Random pinning in a harmonic ABB chain: the zero-point energy

Atoms of mass 1 (A) and 2 (B) on the infinite ABB chain (the pattern A, B, B repeats) have one displacement x each. An A site (1/3 of all) has 2 AB bonds, and a B site has 1 AB bond and 1 BB bond. A bond costs ½K(x_i − x_j)², with K = 2 (AB) and 1 (BB), and each site has a tether 4x². Independently, with probability 3/4, each tether has its stiffness multiplied by 16.
Bound the quantum ground-state energy per atom, e, with ħ = 1.

Bounds and ranges, including those in percent, are rounded outwards (lower ends down, upper ends up). Gaps and other percentages come from the printed bounds.

Let ξ = 1 or 16 be the factor on a tether's stiffness, so that ξ_k = ⟨ξᵏ⟩ = 49/4, 769/4, 12289/4, 196609/4. With D the force-constant matrix in mass-weighted coordinates, e = ½ tr √D per atom. This is 1.351041 to 1.351042 if every ξ = 1, and 4.612387 to 4.612388 if every ξ = 16. It is jointly concave in the ξ's and, as a trace norm, jointly convex in their square roots. By Jensen's inequality, the uniform crystal with ξ = 49/4 gives e ≤ 4.052, and that with ξ = 169/16 = ⟨√ξ⟩² gives e ≥ 3.772. Raising one ξ lowers D^(−1/2), and with it the slope of e in any other, so e is also concave in the probability. Two pure domains thus give e ≥ 1/4 × 1.351041 + 3/4 × 4.612387 ≥ 3.797.

At most μ₀ = 1 mode per atom can have ω > 0. The moments μ_k = tr Dᵏ per atom are sums over closed walks on the atoms. Staying has the weight (4 + 8ξ)/m on A and (3 + 8ξ)/m on B, and stepping along a bond −K/m. Using one tether j times brings a factor ξ_j:
μ₁ = 7/3 + (16/3)ξ₁ = 203/3
μ₂ = 29/3 + (88/3)ξ₁ + 32ξ₂ = 6521
μ₃ = 139/3 + 196ξ₁ + 304ξ₂ + (640/3)ξ₃ = 2148914/3
μ₄ = 697/3 + (3856/3)ξ₁ + (7888/3)ξ₂ + 176ξ₁² + (8960/3)ξ₃ + 1536ξ₄ = 255664562/3

Now 2e sums ω over the modes, and μ_k sums ω²ᵏ. By Hölder's inequality, e ≤ ½√(μ₀μ₁) ≤ 4.1130 and e ≥ ½√(μ₁³/μ₂) ≥ 3.4464. Polynomials that are nonnegative for ω ≥ 0 and have no odd power beyond ω, summed over the modes, do better:
(ω − 5)²(ω − 11)²(ω² + 32ω + 311) = ω⁶ − 347ω⁴ + 60531ω² − 450560ω + 940775 ≥ 0, so 901120e ≤ 940775μ₀ + 60531μ₁ − 347μ₂ + μ₃, or e ≤ 3.8733.
ω(ω − 8)²(ω − 11)²(449ω³ + 17062ω² + 233369ω + 1207184) = 449ω⁸ − 173874ω⁶ + 25867889ω⁴ − 2229613760ω² + 9348432896ω ≥ 0, so 18696865792e ≥ 2229613760μ₁ − 25867889μ₂ + 173874μ₃ − 449μ₄, or e ≥ 3.6620.

Such polynomials with n double roots need the moments up to μ_2n, and the best roots are Gauss nodes. The moments are exact, from an expansion in the fluctuations of ξ with the listed number of terms.
n | μ_2n/μ_(2n−1) | terms | e ≥ | e ≤ | gap/upper bound | seconds from n − 1 to n
2 | 119 | 20 | 3.666 | 3.872 | 5.3% | 0.001
3 | 128 | 44 | 3.7859 | 3.8010 | 0.40% | 0.002
4 | 131 | 88 | 3.7948 | 3.7984 | 0.095% | 0.002
5 | 132 | 168 | 3.798139 | 3.798207 | 0.0018% | 0.002
6 | 132 | 310 | 3.798167 | 3.798205 | 0.0010% | 0.004
7 | 132 | 556 | 3.798196 | 3.798201 | 0.00013% | 0.004
In all, 3.798196 ≤ e ≤ 3.798201.

The random mixture lies 0.030% to 0.031% above two pure domains. At other probabilities, with n = 15:
probability | μ₁ | μ₂ | e ≥ | e ≤ | excess over domains
0.1 | 47/3 | 931 | 1.677732 | 1.677733 | 0.033% to 0.034%
0.25 | 83/3 | 2221 | 2.167535 | 2.167536 | 0.053% to 0.054%
0.5 | 143/3 | 4371 | 2.983252 | 2.983253 | 0.051% to 0.052%
0.9 | 239/3 | 7811 | 4.286803 | 4.286804 | 0.012% to 0.013%